Bottom of the lowest band, from local energies, in a body-centred tetragonal lattice with space group I4

A particle in the infinite continuum has H = −∇² + V, where

V = −C₁ + 0.6 C₂
C₁ = cos x cos z + cos y cos z
C₂ = cos(2x + y) sin z + cos(x − 2y) sin z

The coordinates are the phases bᵢ·r of the conventional cell's reciprocal basis, so ∇² = ∂x² + ∂y² + 0.75∂z², with energies in units of ħ²b₁²/2m. Reciprocal vectors G = (h, j, l) have integer entries with h + j + l even, and |G|² = h² + j² + 0.75l². Bound the least energy E₀, which is measured from V's mean.

Bounds are rounded outwards (lower ones down, upper ones up). Percentages come from the printed numbers.

Term by term V ≥ −(1×2 + 0.6×2) = −3.2, and subdividing the cell proves V ≥ v = −2.34. To improve on E₀ ≥ −2.34, write H = (∇ + ∇S)†·(∇ + ∇S) + ε, with S real and periodic. Here ε = V + ∇²S − |∇S|² is the local energy of exp(−S). The first term is nonnegative and annihilates exp(−S), so min ε ≤ E₀ ≤ max ε (Barta).

Build S from C₁ and C₂. Each symmetrized wave C below has −∇²C = tC, so its coefficient in ∇Cᵢ·∇Cⱼ is that in CᵢCⱼ times (tᵢ + tⱼ − t)/2.

wave | t | size at most
C₁ | 1.75 | 2
C₂ | 5.75 | 2
C₃ = cos x cos y | 2 | 1
C₄ = cos 2z | 3 | 1
C₅ = cos 2x + cos 2y | 4 | 2
C₆ = cos x cos y cos 2z | 5 | 1
C₇ = cos x cos y sin 2z | 5 | 1
C₈ = cos 2x cos 2z + cos 2y cos 2z | 7 | 2
C₉ = cos 2x sin 2z + cos 2y sin 2z | 7 | 2
C₁₀ = cos(3x − y) + cos(x + 3y) | 10 | 2
C₁₁ = cos 2x cos 2y sin 2z | 11 | 1
C₁₂ = cos(3x + y) sin 2z + cos(x − 3y) sin 2z | 13 | 2
C₁₃ = cos(3x − y) cos 2z + cos(x + 3y) cos 2z | 13 | 2
C₁₄ = cos(4x + 2y) + cos(2x − 4y) | 20 | 2
C₁₅ = cos(4x + 2y) cos 2z + cos(2x − 4y) cos 2z | 23 | 2

C₁² = 1/2 + C₃ + (1/2) C₄ + (1/4) C₅ + C₆ + (1/4) C₈, so |∇C₁|² = 7/8 + (3/4) C₃ + (1/8) C₄ − (1/16) C₅ − (3/4) C₆ − (7/16) C₈
C₁C₂ = (1/2) C₇ + (1/4) C₉ + (1/2) C₁₁ + (1/4) C₁₂, so ∇C₁·∇C₂ = (5/8) C₇ + (1/16) C₉ − (7/8) C₁₁ − (11/16) C₁₂
C₂² = 1/2 − (1/2) C₄ + (1/2) C₁₀ − (1/2) C₁₃ + (1/4) C₁₄ − (1/4) C₁₅, so |∇C₂|² = 23/8 − (17/8) C₄ + (3/8) C₁₀ + (3/8) C₁₃ − (17/16) C₁₄ + (23/16) C₁₅

For S = s₁C₁ + s₂C₂, ε has mean −0.875 s₁² − 2.875 s₂², and its terms include C₁ times −1 − 1.75 s₁ and C₂ times 0.6 − 5.75 s₂.

The coefficients −4/7 and 12/115 would make ∇²S cancel V. Tuned for a term-by-term estimate, S = −0.43 C₁ + 0.1 C₂ gives
ε = −0.1905375 − 0.2475 C₁ + 0.025 C₂ − 0.138675 C₃ − 0.0018625 C₄ + 0.01155625 C₅ + 0.138675 C₆ + 0.05375 C₇ + 0.08089375 C₈ + 0.005375 C₉ − 0.00375 C₁₀ − 0.07525 C₁₁ − 0.059125 C₁₂ − 0.00375 C₁₃ + 0.010625 C₁₄ − 0.014375 C₁₅.
The waves add up to at most 1.3322 in size, so E₀ ≥ −1.523.

Tuned for the true minimum, S = −0.42 C₁ + 0.094 C₂ gives
ε = −0.1797535 − 0.265 C₁ + 0.0595 C₂ − 0.1323 C₃ − 0.0032735 C₄ + 0.011025 C₅ + 0.1323 C₆ + 0.04935 C₇ + 0.077175 C₈ + 0.004935 C₉ − 0.0033135 C₁₀ − 0.06909 C₁₁ − 0.054285 C₁₂ − 0.0033135 C₁₃ + 0.00938825 C₁₄ − 0.01270175 C₁₅.
At (0, 0, 3π/2), ε ≈ −0.648, and subdivision proves −0.689 ≤ ε ≤ 0.55 everywhere.

Since min ε is concave in S, it can be maximized numerically, and then proved by subdivision. The listed waves join S in order of their terms' sizes in the last ε above. The shortfall is measured from the upper end of −0.3275 ≤ E₀ ≤ −0.3274, which Ritz's method and a Schur complement give in 453 fully symmetric functions (the ground state is positive, so it has that symmetry).

waves in S | rounded coefficients of C₁, C₂ | E₀ ≥ | relative shortfall | time
C₁ and C₂ | −0.42, 0.094 | −0.689 | 110% | 0.1 s
+ C₃, C₈ | −0.49, 0.078 | −0.558 | 70% | 0.2 s
+ C₆, C₁₁, C₁₂ | −0.53, 0.095 | −0.439 | 34% | 0.9 s
+ C₄, C₅, C₇, C₉, C₁₀, C₁₃, C₁₄, C₁₅ | −0.54, 0.098 | −0.414 | 26% | 0.8 s
+ 15 more from the previous row's ε | −0.55, 0.100 | −0.374 | 14% | 1.1 s

Second-order perturbation theory gives −1²×(1/2)/1.75 − 0.6²×(1/2)/5.75 ≈ −0.3170, which is provably too high, by about 3.2% of |E₀|.

Scale V by λ, and compare the first row's bound and relative shortfall with those of the Schur complement on the 13 functions of least t, which lowers λV among the rest to a floor proved afresh for each λ. Barta's bounds use the unrounded coefficients.

λ | E₀ at most | floor of λV | rounded coefficients in S | Barta | Schur
0.25 | −0.0198754 | −0.584 | −0.14, 0.026 | −0.0602 (203%) | −0.0198765 (0.0055%)
1 | −0.3274 | −2.34 | −0.42, 0.094 | −0.689 (110%) | −0.3288 (0.43%)
4 | −4.08 | −9.33 | −0.91, 0.30 | −5.16 (26%) | −4.84 (19%)
16 | −25.8 | −37.4 | −1.8, 0.80 | −27.7 (7.4%) | −36.5 (41%)

Barta's bound is the higher only at λ = 16.